Delsarte–Yudin bounds for 43 axes on ℝP² with the Riesz repulsion 1/r²

N = 43 undirected axes in ℝ³ act as classical particles. Two at an angle θ have the distance r = sin θ. The energy E sums 1/r² over all 903 pairs, and E₀ is its minimum.

Bounds are rounded outwards (lower ones down, upper ones up) after allowing for numerical error, which can move even a round value. Gaps come from the printed bounds, and shares of the gap are rounded so that they add up.

With t = cos²θ, a pair has f(t) = 1/(1 − t). The zonal polynomials of ℝP² are P₁ = (3t − 1)/2, P₂ = (35t² − 30t + 3)/8, P₃ = (231t³ − 315t² + 105t − 5)/16, P₄ = (6435t⁴ − 12012t³ + 6930t² − 1260t + 35)/128, P₅ = (46189t⁵ − 109395t⁴ + 90090t³ − 30030t² + 3465t − 63)/256, P₆ = (676039t⁶ − 1939938t⁵ + 2078505t⁴ − 1021020t³ + 225225t² − 18018t + 231)/1024, … By the addition theorem, each structure factor S_k = 1 + (2/43) Σ_pairs P_k(t) is a sum of squares. For h = Σ c_k P_k,
E = 924.5 c₀ − 21.5 h(1) + Σ_pairs (f − h) + 21.5 Σ_(k≥1) c_k S_k,
so E₀ ≥ 924.5 c₀ − 21.5 h(1) if h ≤ f and c₁, c₂, … ≥ 0.

Where should h touch f? The uniform moments are ⟨t^j⟩ = 1/3, 1/5, 1/7, 1/9, 1/11, 1/13, 1/15, 1/17, … If S₁ to S_m vanished, a particle's 42 partners would have Σ t^j = 43⟨t^j⟩ − 1 = 40/3, 38/5, 36/7, 34/9, 32/11, 30/13, 28/15, 26/17, … up to j = m. Rule m, the Gauss or Radau quadrature for these sums, puts w partners at each root t of a polynomial. As f's derivatives are nonnegative, its Hermite interpolant there is an h ≤ f. Each has c_k ≥ 0, and proves E₀ ≥ 21.5 Σ w f. The last column is the rule's own 1 + Σ w P_(m+1)(t), which no real configuration can make negative. All entries are calculated from the unrounded t and w.
m | polynomial | t (w) | f(t) | lower bound | S_(m+1)
1 | 63t − 20 | 0.317 (42) | 1.465 | 1322 | −15
2 | t(100t − 57) | 0 (18.61), 0.570 (23.39) | 1.000, 2.326 | 1569 | −12
3 | 1295t² − 1050t + 99 | 0.109 (27.23), 0.702 (14.77) | 1.122, 3.355 | 1722 | −9.5
4 | t(2079t² − 2170t + 435) | 0 (11.81), 0.271 (19.92), 0.773 (10.27) | 1.000, 1.371, 4.408 | 1814.6 | −7.6
5 | 3234t³ − 4095t² + 1260t − 55 | 0.052 (19.26), 0.402 (14.97), 0.812 (7.78) | 1.055, 1.671, 5.332 | 1866.0 | −5.6
6 | t(4719t³ − 6930t² + 2835t − 280) | 0 (8.42), 0.145 (15.47), 0.491 (11.66), 0.833 (6.44) | 1.000, 1.170, 1.964, 5.971 | 1889.5 | −3.1
7 | 96525t⁴ − 156156t³ + 76230t² − 11340t + 245 | 0.026 (13.73), 0.219 (12.48), 0.533 (9.85), 0.839 (5.95) | 1.027, 1.281, 2.143, 6.224 | 1896.15 | 1.2
At m = 8, the rule has a root outside (0, 1). Rule 7 has S₉ = 9.2, S₁₀ = −4.0, S₁₁ = 0.36, S₁₂ = 0.37, S₁₃ = 0.63.

For an explicit h of degree 5, round the nodes to 0.05, 0.05, 0.4, 0.4, 0.8, 0.8 (doubled where h is tangent). Calculated unrounded and shown to 4 decimals, f's divided differences are
order 0: 1.0526, 1.0526, 1.6667, 1.6667, 5, 5
order 1: 1.108, 1.7544, 2.7778, 8.3333, 25
order 2: 1.8467, 2.924, 13.8889, 41.6667
order 3: 3.0779, 14.6199, 69.4444
order 4: 15.3894, 73.0994
order 5: 76.9468
h = 1.0526 + 1.108(t − 0.05) + 1.8467(t − 0.05)² + 3.0779(t − 0.05)²(t − 0.4) + 15.3894(t − 0.05)²(t − 0.4)² + 76.9468(t − 0.05)²(t − 0.4)²(t − 0.8)
= 0.9803 + 1.916t − 12.273t² + 63.2887t³ − 115.4201t⁴ + 76.9468t⁵
= 2.3763 + 4.6717 P₁ + 4.007 P₂ + 2.628 P₃ + 1.3292 P₄ + 0.4265 P₅.
Here f − h = (t − 0.05)²(t − 0.4)²(t − 0.8)² f⁽⁶⁾(ξ)/720 ≥ 0, h(1) = 15.439 and E₀ ≥ 1864.

Rule 7 violates S₁₀ ≥ 0. Linear programs go further, with h ≤ f proved in interval arithmetic.
degree | k > 7 held at S_k ≈ 0 | nearest shells t (w) with w ≥ 0.01, uncertified | lower bound | next S_k ≤ −0.002 (k ≤ 24) | seconds
10 | 10 | 0.236 (11.4), 0.539 (9.55), 0.84 (5.9) | 1896.57 | S₁₁ = −4.0 | 0.04
11 | 10, 11 | 0.291 (7.4), 0.549 (8.89), 0.841 (5.84) | 1897.11 | S₁₂ = −3.5 | 0.03
12 | 10, 11, 12 | 0.39 (4.72), 0.565 (7.47), 0.841 (5.77) | 1897.62 | S₁₃ = −2.6 | 0.04
13 | 10, 11, 12, 13 | 0.456 (5.54), 0.587 (5.4), 0.842 (5.71) | 1897.96 | S₁₄ = −1.1 | 0.04
24 | 10, 11, 12, 13, 14, 17, 20, 21, 22 | 0.48 (6.05), 0.599 (4.36), 0.842 (5.68) | 1898.06 | – | 0.07

The best of 1000 numerical descents has, numerically, the point group Oh, 5 kinds of site (12 + 12 + 12 + 4 + 3) and the Delaunay coordinations 4 (×3), 5 (×12), 6 (×16), 7 (×12), with t from 0 to 0.861. Its verified energy gives 1898.06 ≤ E₀ ≤ 1901.38. Relative to the upper bound, the gap is 30% at degree 1, 17% at 2, 9.4% at 3, 4.6% at 4, 1.9% at 5, 0.62% at 6, 0.28% at 7, 0.25% at 10, 0.22% at 11, 0.20% at 12, 0.18% at 13 and 0.17% at 24.

Of the remaining gap of 3.32, Σ (f − h) supplies 52.4% (all shares are uncertified, and from unrounded values). Here the trial's pairs are assigned to the relaxed optimum's nearest shell in t, for the first 7 of 9:
r | partners, relaxed | partners, trial | share of gap
0.397 | 5.68 | 6.42 | 52.0%
0.633 | 4.36 | 3.35 | 0.2%
0.721 | 6.05 | 6.7 | 0.2%
0.845 | 2.42 | 1.67 | under 0.1%
0.877 | 5.79 | 5.3 | under 0.1%
0.931 | 5.21 | 6.98 | under 0.1%
0.975 | 4.17 | 3.35 | under 0.1%
The S_k supply 47.6%, with 8.8% from those that the next table leaves out. Forbidding P_k at degree 24 adds the last column to the relative gap. A 0 means zero within the solvers' tolerance.
k | c_k | relaxed S_k | trial S_k | share of gap | loss
1 | 5.42 | 0 | 0 | 0% | 48%
2 | 5.10 | 0 | 0.0011 | 3.7% | 27%
5 | 1.32 | 0 | 0.0016 | 1.4% | 3.5%
6 | 0.549 | 0 | 0.0061 | 2.2% | 1.4%
7 | 0.141 | 0 | 6.9×10⁻⁵ | under 0.1% | 0.40%
8 | 0 | 2.7 | 3.7 | 0% | 0
9 | 0 | 4.7 | 2.9 | 0% | 0
10 | 0.0354 | 0 | 0.27 | 6.2% | 0.063%
11 | 0.0511 | 0 | 0.60 | 19.8% | 0.050%
13 | 0.0194 | 0 | 0.44 | 5.5% | 0.017%

No slack term can exceed the gap, so a ground state has every r ≥ 0.24 (by interval bounds on the last f − h; the trial's least is 0.372) and S₁ ≤ 3.32/(21.5c₁) ≤ 0.029.